LiB⁷⁺ at a bond length of 0.25: a lower bound from the local energy, built term by term

An electron moves around two fixed nuclei on the z axis: A, of charge 5, at z = −0.125, and B, of charge 3, at z = 0.125. The boron nucleus is A, not B. The electron's distances are a from A and b from B. E is the ground-state energy. In atomic units, without the constant Coulomb energy between A and B,
  H = −∇²/2 + V, with V = −5/a − 3/b.
A large variational calculation gives E ≈ −23.8089 (computed), and the continuum starts at 0. The task is to prove a lower bound without a basis set.

The configurations are |a − b| ≤ 0.25 ≤ a + b. Let c = (a² + b² − 0.0625)/(2ab), the cosine of the angle between the directions to A and B. The lowest state is unique and has no nodes, so it is a function of a and b. With Δ = ∇²,
  |∇a|² = 1, |∇b|² = 1, ∇a·∇b = c, Δa = 2/a, Δb = 2/b.

The local energy of φ = exp(−S) is
  W = Hφ/φ = V + ΔS/2 − |∇S|²/2.
For any state ψ of this form, integration by parts gives ⟨ψ|H − W|ψ⟩ = ∫|∇ψ − ψ∇φ/φ|²/2 ≥ 0, so E ≥ inf W (Barta's inequality). Here S must be finite inside the region. It may have cusps, but no kink across a surface, which would add a delta function to W. W is concave in the coefficients of S, so optimizing them is a convex problem with one constraint for each configuration, and only a few constraints are active. Adding a multiple of f to S changes W at the rate Δf/2 − ∇S·∇f. It can raise the best bound by at most its coefficient times the sum of these rates, weighted by the active constraints' Lagrange multipliers. Limits are for ε → 0⁺. Where W diverges, the constraint is that its leading coefficient is not negative, and the rates are those of that coefficient. The rates use the printed coefficients. Multipliers and optimized values are only computed. The multipliers add up to 1, apart from those where W diverges, and negligible ones are left out. “Proved” means that W ≥ the bound, with its denominators cleared, was verified rigorously for all configurations by Bernstein subdivision. Proved bounds are rounded down, and the gaps and their percentages come from the bounds and E as printed.

Start with S = αa + βb, for which
  W = (α − 5)/a + (β − 3)/b − α²/2 − β²/2 − αβc.
With β = 3 and α = 5, E ≥ −32 is proved, which leaves a gap of 8.2 to the computed E.
At the optimum, the active constraints are:
  (1) a = 0.2, b = 0.45 (on the axis, on the side of A): W = −α²/2 − αβ − β²/2 + 5α + 20β/9 − 95/3, multiplier 1
  (2) a = 0.25 + ε, b = ε (at B): εW → β − 3, multiplier 5.8
  (3) a = ε, b = 0.25 + ε (at A): εW → α − 5, multiplier 3
Constraint (1) lies on a = b − 0.25, where
  W = (β − 3)/b − (α + β)²/2 + 4(α − 5)/(4b − 1).

Each new term comes from a scan of simple ones, with constants sized from the variational wave function. Every candidate in turn is added, with all the coefficients roughly optimized, and one is picked by how much of the gap it closes, with a penalty for a long Δf. The other candidates shown are sampled afterwards, favouring those that gain, but leaving out any that beat it or nearly tie. Pairs of the candidates shown are tried too, though some may be skipped. A pair is kept only if it looks clearly better than those tried that include the term picked and have no tiny coefficient. The search also tries dropping a term that it added earlier, or changing any constant in it. These tries are reported only when they are adopted.

Round 1. About 30 candidates are tried for a term γf, including these:
  f = ln(1.25 − a + b), Δf = −2/(a(1.25 − a + b)) + 2/(b(1.25 − a + b)) + 2(c − 1)/(1.25 − a + b)².
  f = ln(0.35 − a + b), Δf = −2/(a(0.35 − a + b)) + 2/(b(0.35 − a + b)) + 2(c − 1)/(0.35 − a + b)².
  f = ln(1 + b), Δf = 2/(b(1 + b)) − 1/(1 + b)².
  f = b²/(0.3 + b), Δf = 6/(0.3 + b) − 6b/(0.3 + b)² + 2b²/(0.3 + b)³.
With all the coefficients optimized again:
  f | rates at (1), (2), (3) | weighted sum | best γ | bound
  ln(1.25 − a + b) | −1.9, 1, −0.67 | 1.9 | 6.0 | −24.4
  ln(0.35 − a + b) | −4.6, 10, −1.7 | 48 | 0.45 | −26.2
  ln(1 + b) | −4.2, 1, 0 | 1.6 | no gain (meaning under about 1% of what is left to gain)
  b²/(0.3 + b) | −4.6, 0, 0 | −4.6 | no gain
Keep ln(1.25 − a + b), so that S = αa + βb + γ ln(1.25 − a + b).
With γ = 6, β = −2.65 and α = 9.14, E ≥ −24.44 is proved, which leaves a gap of 0.63.
At the optimum, the active constraints are:
  (1) a = 0.272, b = 0.176 (on the side of B): multiplier 0.61
  (2) a = 0.121, b = 0.326 (on the side of A): multiplier 0.39

Round 2. About 25 candidates are tried for a term δf, including these:
  f = ln(0.3 + b), Δf = 2/(b(0.3 + b)) − 1/(0.3 + b)².
  f = ln(0.02 + (a − b)²), Δf = 4(a − b)/(a(0.02 + (a − b)²)) − 4(a − b)/(b(0.02 + (a − b)²)) + 4(1 − c)/(0.02 + (a − b)²) + 8(a − b)²(c − 1)/(0.02 + (a − b)²)².
  f = (a − b)³, Δf = −6a²/b + 30a + 6b²/a − 30b − 12ac + 12bc.
  f = (a − b)⁶, Δf = 12(a − b)⁵/a − 12(a − b)⁵/b + 60(1 − c)(a − b)⁴.
  f = ab/(0.3 + ab), Δf = −15(3 − 144a² − 10ab − 144b² + 160a³b + 160ab³)/(8ab(3 + 10ab)³).
With all the coefficients optimized again:
  f | rates at (1), (2) | weighted sum | best δ | bound
  ln(0.3 + b) | 0.70, −4.7 | −1.4 | −0.20 | −24.24
  ln(0.02 + (a − b)²) | −4.2, −31 | −15 | −0.0014 | −24.41
  (a − b)³ | 0.24, 0.22 | 0.23 | 0.16 | −24.41
  (a − b)⁶ | 0.0013, 0.0045 | 0.0025 | no gain
  ab/(0.3 + ab) | 0.37, 1.7 | 0.89 | 0.39 | −24.12
Keep ab/(0.3 + ab), so that S = αa + βb + γ ln(1.25 − a + b) + δab/(0.3 + ab).
With δ = 0.4, γ = 5, β = −2.13 and α = 8.1, E ≥ −24.14 is proved, which leaves a gap of 0.33.
At the optimum, the active constraints are:
  (1) a = 0.18, b = 0.4 (on the side of A): multiplier 0.64
  (2) a = 0.21, b = 0.12 (on the side of B): multiplier 0.34
  (3) a = 0.1, b = 0.22 (on the side of A): multiplier 0.02

Round 3. About 25 candidates are tried for a term ηf, including these:
  f = a²/(0.3 + a²), Δf = 6/(0.3 + a²) − 14a²/(0.3 + a²)² + 8a⁴/(0.3 + a²)³.
  f = ln(0.3 + b).
  f = ab/(0.1 + ab), Δf = −5(1 − 48a² − 10ab − 48b² + 160a³b + 160ab³)/(8ab(1 + 10ab)³).
  f = b²/(1 + b), Δf = 6/(1 + b) − 6b/(1 + b)² + 2b²/(1 + b)³.
One more from the sample is left out, because its weighted sum of rates is unreliable.
With all the coefficients optimized again:
  f | rates at (1), (2), (3) | weighted sum | best η | bound
  a²/(0.3 + a²) | 0.90, 2.3, 6.1 | 1.5 | 0.020 | −24.10
  ln(0.3 + b) | −6.0, 12, 4.6 | 0.33 | 0.012 | −24.12
  ab/(0.1 + ab) | −6.5, 5.8, 6.7 | −2.1 | −0.097 | −24.00
  b²/(1 + b) | −1.34, 1.97, 1.65 | −0.15 | −0.043 | −24.11
Keep ab/(0.1 + ab), so that S = αa + βb + γ ln(1.25 − a + b) + δab/(0.3 + ab) + ηab/(0.1 + ab).
With η = −0.1, δ = 0.4, γ = 5.5, β = −2.389 and α = 8.6, E ≥ −24.006 is proved, which leaves a gap of 0.20.
At the optimum, the active constraints are:
  (1) a = 0.26, b = 0.47 (on the side of A): multiplier 0.47
  (2) a = 0.229, b = 0.134 (on the side of B): multiplier 0.41
  (3) a = 0.075, b = 0.262 (on the side of A): multiplier 0.11
  (4) a = 0.03, b = 0.28 (on the axis, on the side of A): multiplier 0.01

Round 4. About 25 candidates are tried for a term ζf, including these:
  f = (a − b)³.
  f = (a − b)⁵, Δf = 10(a − b)⁴/a − 10(a − b)⁴/b + 40(1 − c)(a − b)³.
  f = ab/(0.03 + ab), Δf = −75(3 − 144a² − 100ab − 144b² + 1600a³b + 1600ab³)/(4ab(3 + 100ab)³).
  f = ln(0.35 − a + b).
  f = 1/(a² + b²), Δf = −(1 − 8a² − 8b²)/(2(a² + b²)³).
  f = ln(1/200 + (a − b)²), Δf = 4(a − b)/(a(1/200 + (a − b)²)) − 4(a − b)/(b(1/200 + (a − b)²)) + 4(1 − c)/(1/200 + (a − b)²) + 8(a − b)²(c − 1)/(1/200 + (a − b)²)².
  f = (a − b)⁶.
With all the coefficients optimized again:
  f | rates at (1), (2), (3), (4) | weighted sum | best ζ | bound
  (a − b)³ | 0.097, 0.38, −0.039, 5.6 | 0.25 | 0.12 | −23.980
  (a − b)⁵ | 0.00016, 0.013, −0.048, 0.58 | 0.0059 | no gain
  ab/(0.03 + ab) | −6.1, −0.97, 8.8, 120 | −1.1 | no gain
  ln(0.35 − a + b) | −2.8, 3.6, −16, −50 | −2.1 | −0.024 | −23.949
  1/(a² + b²) | 120, 240, 180, 440 | 180 | 0.00015 | −23.971
  ln(1/200 + (a − b)²) | −15, −94, −93, −220 | −58 | −0.00015 | −23.988
  (a − b)⁶ | 0.00084, 0.0019, 0.016, −0.17 | 0.0012 | no gain
Keep ln(0.35 − a + b), so that S = αa + βb + γ ln(1.25 − a + b) + δab/(0.3 + ab) + ηab/(0.1 + ab) + ζ ln(0.35 − a + b).
With ζ = −0.024, η = −0.1, δ = 0.4, γ = 5.6, β = −2.429 and α = 8.628, E ≥ −23.953 is proved, which leaves a gap of 0.14.

In all, S = 8.628a − 2.429b + 5.6 ln(1.25 − a + b) + 0.4ab/(0.3 + ab) − 0.1ab/(0.1 + ab) − 0.024 ln(0.35 − a + b)
gives E ≥ −23.953. The gap is 1.8% of the first one, and 0.61% of the binding energy. Optimized, all the terms give −23.949, and leaving out one that was added earlier would give:
  without ln(1.25 − a + b): −25.68
  without ab/(0.3 + ab): −24.27
  without ab/(0.1 + ab): −24.09